Seven protons and seven neutrons in the 0h11/2 shell with a delta force: bounds on the lowest I = 6, T = 0 level

Seven protons and seven neutrons occupy one j = 11/2 orbit, a finite basis of 24 states. In MeV,
H = −2 n₀ − 1.02 n₁ − 0.49 n₂ − 0.42 n₃ − 0.26 n₄ − 0.32 n₅ − 0.16 n₆ − 0.3 n₇ − 0.11 n₈ − 0.35 n₉ − 0.06 n₁₀ − 0.66 n₁₁,
where n_J counts the pairs of angular momentum J = 0, …, 11 (isospin 1 for even J, 0 for odd). The pair energies are those of an attractive contact force, scaled and rounded. Bound E, the lowest of the 412 levels with total spin I = 6 and isospin T = 0.

Bounds are rounded outwards (lower ones down, upper ones up), and the certificate's collected terms down. Gaps and percentages come from the printed numbers.

⟨H⟩ depends only on the mean n_J ≥ 0, so minimizing it under any conditions that every state obeys bounds E from below. There are 14·13/2 = 91 pairs, so E ≥ 91·(−2) = −182. Written as a sum over pairs, T² fixes Y = n₀ + n₂ + n₄ + n₆ + n₈ + n₁₀ at T(T + 1)/2 + 3·14·12/8 = 63. Likewise I² fixes X = 2 n₁ + 6 n₂ + 12 n₃ + 20 n₄ + 30 n₅ + 42 n₆ + 56 n₇ + 72 n₈ + 90 n₉ + 110 n₁₀ + 132 n₁₁ at I(I + 1) + 14·12·j(j + 1) = 42 + 6006 = 6048. These sum rules give −103.00, at n₀ ≈ 41.62, n₁₀ ≈ 21.38 and n₁₁ = 28.

The square of the rank-k multipole operator (k = 2, …, 11) can't be negative. Recoupled into pairs, it is G_k = 14 + 2 Σ R_k(J) n_J ≥ 0, with R_k(J) = −12(−1)^J{11/2 11/2 J; 11/2 11/2 k} (a 6j symbol). The isovector one (k ≥ 1) is G′_k = 42 + 2 (Σ_(J even) − 3 Σ_(J odd)) R_k(J) n_J ≥ 0. The ten holes form pairs too. In a channel of w = 2J + 1 (singlet) or 3(2J + 1) (triplet) states, reordering the operators counts h_J = n_J + w(1 − 2·14/24) ≥ 0 of them, so n₀ ≥ 1/2, n₁ ≥ 1/2, n₂ ≥ 5/2, n₃ ≥ 7/6, n₄ ≥ 9/2, n₅ ≥ 11/6, n₆ ≥ 13/2, n₇ ≥ 5/2, n₈ ≥ 17/2, n₉ ≥ 19/6, n₁₀ ≥ 21/2 and n₁₁ ≥ 23/6. The SO(5) quasi-spin Casimir gives n₀ = [(14 − v)(16 − v)/4 + t(t + 1)]/12 at seniority v and reduced isospin t. State counting allows (v, t) = (4, 1), (6, 2), (6, 0), (8, 1) and (10, 0), with n₀ = 8/3, 13/6, 5/3, 7/6 and 1/2, so n₀ ≤ 8/3.

Of these 34 inequalities the minimum violates 21. Each step imposes the violated one that raises the bound most. Only the closest runners-up are named, and bounds come from the unrounded minima.
1. Imposing n₀ ≤ 8/3 gives E ≥ −45.15, at n₀ = 8/3, n₂ ≈ 41.20, n₁₀ = 995/52 and n₁₁ = 28. In its place, G₅ (which was −79) would give −64.78, G′₁₁ (which was −41) would give −65.13 and G₉ (which was −69) would give −66.89.
2. G′₁₁ = 42 − (1352078 n₀ + 3432198 n₁ + 817190 n₂ + 1470942 n₃ + 245157 n₄ + 302841 n₅ + 33649 n₆ + 26565 n₇ + 1771 n₈ + 759 n₉ + 23 n₁₀ + 3 n₁₁)/676039 is −13.1 there. Imposing G′₁₁ ≥ 0 gives E ≥ −41.95, at n₀ = 8/3, n₂ ≈ 30.27, n₈ ≈ 29.91, n₁₀ ≈ 0.150 and n₁₁ = 28. In its place, G₃ (which was −31) would give −42.17, G₈ (which was −23) would give −42.77 and G₁₁ (which was −41) would give −42.87.
3. G′₁ = 42 − (286 n₀ − 834 n₁ + 262 n₂ − 714 n₃ + 206 n₄ − 498 n₅ + 118 n₆ − 186 n₇ − 2 n₈ + 222 n₉ − 154 n₁₀ + 726 n₁₁)/143 is −160 there. Imposing G′₁ ≥ 0 gives E ≥ −33.77, at n₀ = 8/3, n₂ ≈ 25.11, n₅ ≈ 14.05, n₈ ≈ 6.31, n₁₀ ≈ 28.91 and n₁₁ ≈ 13.95. In its place, G₁₁ (which was −28) would give −37.61.
4. G′₃ = 42 − (6006 n₀ − 14994 n₁ + 3198 n₂ − 3018 n₃ − 1058 n₄ + 7350 n₅ − 2730 n₆ + 5166 n₇ + 294 n₈ − 7074 n₉ + 2574 n₁₀ + 6534 n₁₁)/3003 is −80.2 there. Imposing G′₃ ≥ 0 gives E ≥ −32.50, at n₀ = 8/3, n₁ ≈ 4.11, n₂ ≈ 8.64, n₅ ≈ 8.82, n₆ ≈ 28.72, n₁₀ ≈ 22.97 and n₁₁ ≈ 15.08. In its place, G₁₁ (which was −20) would give −32.78.
5. G′₂ = 42 + (10010 n₀ − 27510 n₁ + 7562 n₂ − 15990 n₃ + 2690 n₄ + 210 n₅ − 2590 n₆ + 13314 n₇ − 5110 n₈ + 12090 n₉ − 550 n₁₀ − 18150 n₁₁)/5005 is −33.9 there. Imposing G′₂ ≥ 0 gives E ≥ −32.27, at n₀ = 8/3, n₁ ≈ 3.21, n₂ ≈ 12.86, n₅ ≈ 8.27, n₆ ≈ 22.27, n₉ ≈ 4.09, n₁₀ ≈ 25.21 and n₁₁ ≈ 12.42. In its place, n₉ ≥ 19/6 would give −32.32.
6. G₅ = 14 − (14586 n₀ + 8466 n₁ − 102 n₂ − 5950 n₃ − 5695 n₄ − 307 n₅ + 4953 n₆ + 4269 n₇ − 2445 n₈ − 5625 n₉ + 4851 n₁₀ − 1089 n₁₁)/7293 is −21.4 there. Imposing G₅ ≥ 0 gives E ≥ −32.10, at n₀ = 8/3, n₁ ≈ 3.72, n₂ ≈ 5.83, n₄ ≈ 18.70, n₅ ≈ 7.91, n₆ ≈ 8.27, n₉ ≈ 3.41, n₁₀ ≈ 27.54 and n₁₁ ≈ 12.96. In its place, n₃ ≥ 7/6 would give −32.12.
7. Imposing n₃ ≥ 7/6 gives E ≥ −31.97, at n₀ = 8/3, n₁ ≈ 3.18, n₂ ≈ 6.73, n₃ = 7/6, n₄ ≈ 17.12, n₅ ≈ 7.15, n₆ ≈ 8.98, n₉ ≈ 3.59, n₁₀ ≈ 27.50 and n₁₁ ≈ 12.91. In its place, n₇ ≥ 5/2 would give −32.06.
8. Imposing n₇ ≥ 5/2 gives E ≥ −31.93, at n₀ = 8/3, n₁ ≈ 3.53, n₂ ≈ 5.00, n₃ = 7/6, n₄ ≈ 19.95, n₅ ≈ 5.38, n₆ ≈ 7.87, n₇ = 5/2, n₉ ≈ 2.26, n₁₀ ≈ 27.50 and n₁₁ ≈ 13.16. In its place, G₃ (which was −1.2) would give −31.95.
9. Imposing n₈ ≥ 17/2 gives E ≥ −31.91, at n₀ = 8/3, n₁ ≈ 3.24, n₂ ≈ 8.77, n₃ = 7/6, n₄ ≈ 11.52, n₅ ≈ 5.26, n₆ ≈ 8.53, n₇ = 5/2, n₈ = 17/2, n₉ ≈ 3.46, n₁₀ ≈ 23.02 and n₁₁ ≈ 12.37. In its place, G₄ (which was −16) would give −31.92.
10. G₃ = 14 − (6006 n₀ + 4998 n₁ + 3198 n₂ + 1006 n₃ − 1058 n₄ − 2450 n₅ − 2730 n₆ − 1722 n₇ + 294 n₈ + 2358 n₉ + 2574 n₁₀ − 2178 n₁₁)/3003 is −3.23 there. Imposing G₃ ≥ 0 gives E ≥ −31.85, at n₀ = 8/3, n₁ ≈ 3.71, n₂ ≈ 6.48, n₃ = 7/6, n₄ ≈ 15.26, n₅ ≈ 2.93, n₆ ≈ 7.07, n₇ ≈ 5.79, n₈ = 17/2, n₉ ≈ 1.71, n₁₀ ≈ 23.02 and n₁₁ ≈ 12.69.
11. G′₄ = 42 + (6006 n₀ − 12978 n₁ + 1614 n₂ + 3174 n₃ − 2593 n₄ + 7035 n₅ − 525 n₆ − 4977 n₇ + 2373 n₈ − 999 n₉ − 2871 n₁₀ − 3267 n₁₁)/3003 is −10.8 there. Imposing G′₄ ≥ 0 gives E ≥ −31.62, at n₀ = 8/3, n₁ ≈ 3.27, n₂ ≈ 7.27, n₃ = 7/6, n₄ ≈ 13.23, n₅ ≈ 4.50, n₆ ≈ 8.55, n₇ ≈ 3.90, n₈ = 17/2, n₉ ≈ 2.70, n₁₀ ≈ 22.78 and n₁₁ ≈ 12.47. In its place, n₉ ≥ 19/6 would give −31.64.
12. Imposing n₉ ≥ 19/6 gives E ≥ −31.55, at n₀ = 8/3, n₁ ≈ 3.34, n₂ ≈ 7.04, n₃ = 7/6, n₄ ≈ 13.07, n₅ ≈ 4.40, n₆ ≈ 9.11, n₇ ≈ 3.64, n₈ = 17/2, n₉ = 19/6, n₁₀ ≈ 22.61 and n₁₁ ≈ 12.28.
Now all 34 hold, and G′₁₁, G′₃ and n₇ ≥ 5/2 are no longer tight. For a certificate, subtract the conditions with rounded multipliers, collect terms, and give all 91 pairs the lowest coefficient:
H ≥ H − 1.33 (8/3 − n₀) − 0.05403 G′₁ − 0.05157 G′₂ − 0.02744 G₅ − 0.2014 h₃ − 0.03446 h₈ − 0.1425 G₃ − 0.008749 G′₄ − 0.1444 h₉ − 0.4087 (Y − 63) − 0.003447 (X − 6048)
≥ 36.8522 − 0.7514 n₀ − 0.7518 n₁ − 0.7517 n₂ − 0.7517 n₃ − 0.7517 n₄ − 0.7517 n₅ − 0.7516 n₆ − 0.7517 n₇ − 0.7517 n₈ − 0.7517 n₉ − 0.7517 n₁₀ − 0.7517 n₁₁
≥ 36.8522 − 91·0.7518 ≥ −31.57. The unrounded certificate, which isn't printed, proves the stronger −31.55.
Leaving out one group at a time, the linear program falls to −34.08 without the G′_k, to −33.48 without seniority, to −31.97 without the odd-rank G_k and to −31.82 without the hole pairs, and can spare the even-rank G_k.

Trial states in this sector bound E from above. One of greatest G₂, with n_J ≈ 1.55, 1.51, 6.83, 2.92, 10.30, 4.01, 11.82, 4.03, 12.66, 5.30, 19.84, 10.23, gives E ≤ −27.45. The best I = 6, T = 0 vector in 22,594 determinants (29 s), with n_J ≈ 2.49, 1.57, 5.94, 2.48, 9.19, 4.07, 11.54, 4.68, 14.64, 5.83, 19.20, 9.37, gives E ≤ −28.46. The best vector's excess of 3.11 MeV over −31.57 comes from the certificate's terms (multiplier times value in the unrounded state), led by 0.05157·14.0 for G′₂ (23%), 0.05403·9.48 for G′₁ (16%), 0.1425·3.31 for G₃ (15%), 0.1444·2.66 for h₉ (12%) and 0.2014·1.32 for h₃ (9%).

For O of the form a†a†a† (T1) or a†a†a (T2), the three-body terms of O†O + OO† ≥ 0 cancel, which leaves 61 matrix conditions on the n_J, of size ≤ 12. Step 12 violates 39, above all T2 at rank 7/2 and isospin 1/2. That one implies −6 n₀ − 11 n₁ + 8 n₂ + 16 n₃ + 12 n₄ + 4 n₅ + 3 n₆ − 10 n₇ + 20 n₈ + 83 n₉ − 27 n₁₀ − 22 n₁₁ ≥ 0, where step 12 has −260, and this cut alone gives −31.19. With all 61, a minimum (uncertified) has n_J ≈ 2.67, 2.47, 6.54, 2.26, 9.66, 3.49, 11.25, 3.97, 13.04, 5.38, 19.85, 10.44.
conditions | E ≥ | gap | time
sum rules | −103.00 | 1800% | <1 ms
linear program | −31.55 | 75% | 5 ms
+ T1 | −31.12 | 64% | 60 ms
+ T2 | −30.02 | 38% | 0.2 s
Gaps to the upper bound are shares of the 4.14 MeV of binding below −24.32, the mean energy of all T = 0 states. So −30.02 ≤ E ≤ −28.46 MeV, with the lower bound from the T2 row, whose own certificate isn't printed.

Nearby spins have these numbers of levels, two lower bounds and upper bound.
I | levels | linear program | + T1, T2 | E ≤
2 | 182 | −31.67 | −30.15 | −28.61
3 | 288 | −32.63 | −31.06 | −29.31
4 | 316 | −31.63 | −30.10 | −28.34
5 | 403 | −32.56 | −30.98 | −29.31
6 | 412 | −31.55 | −30.02 | −28.46
7 | 473 | −32.46 | −30.88 | −29.32
8 | 461 | −31.45 | −29.92 | −28.54
9 | 496 | −32.32 | −30.73 | −29.33
A further trial vector, of unrestricted spin, puts the lowest T = 0 level at or below −29.57. Run on all 35 possible spins, listed or not, the linear program leaves I ≤ 19 for it, the least bound among the rest being −29.47 at I = 20. Adding T1 and T2 leaves 1 ≤ I ≤ 12, the least bound among the rest being −29.52 at I = 13.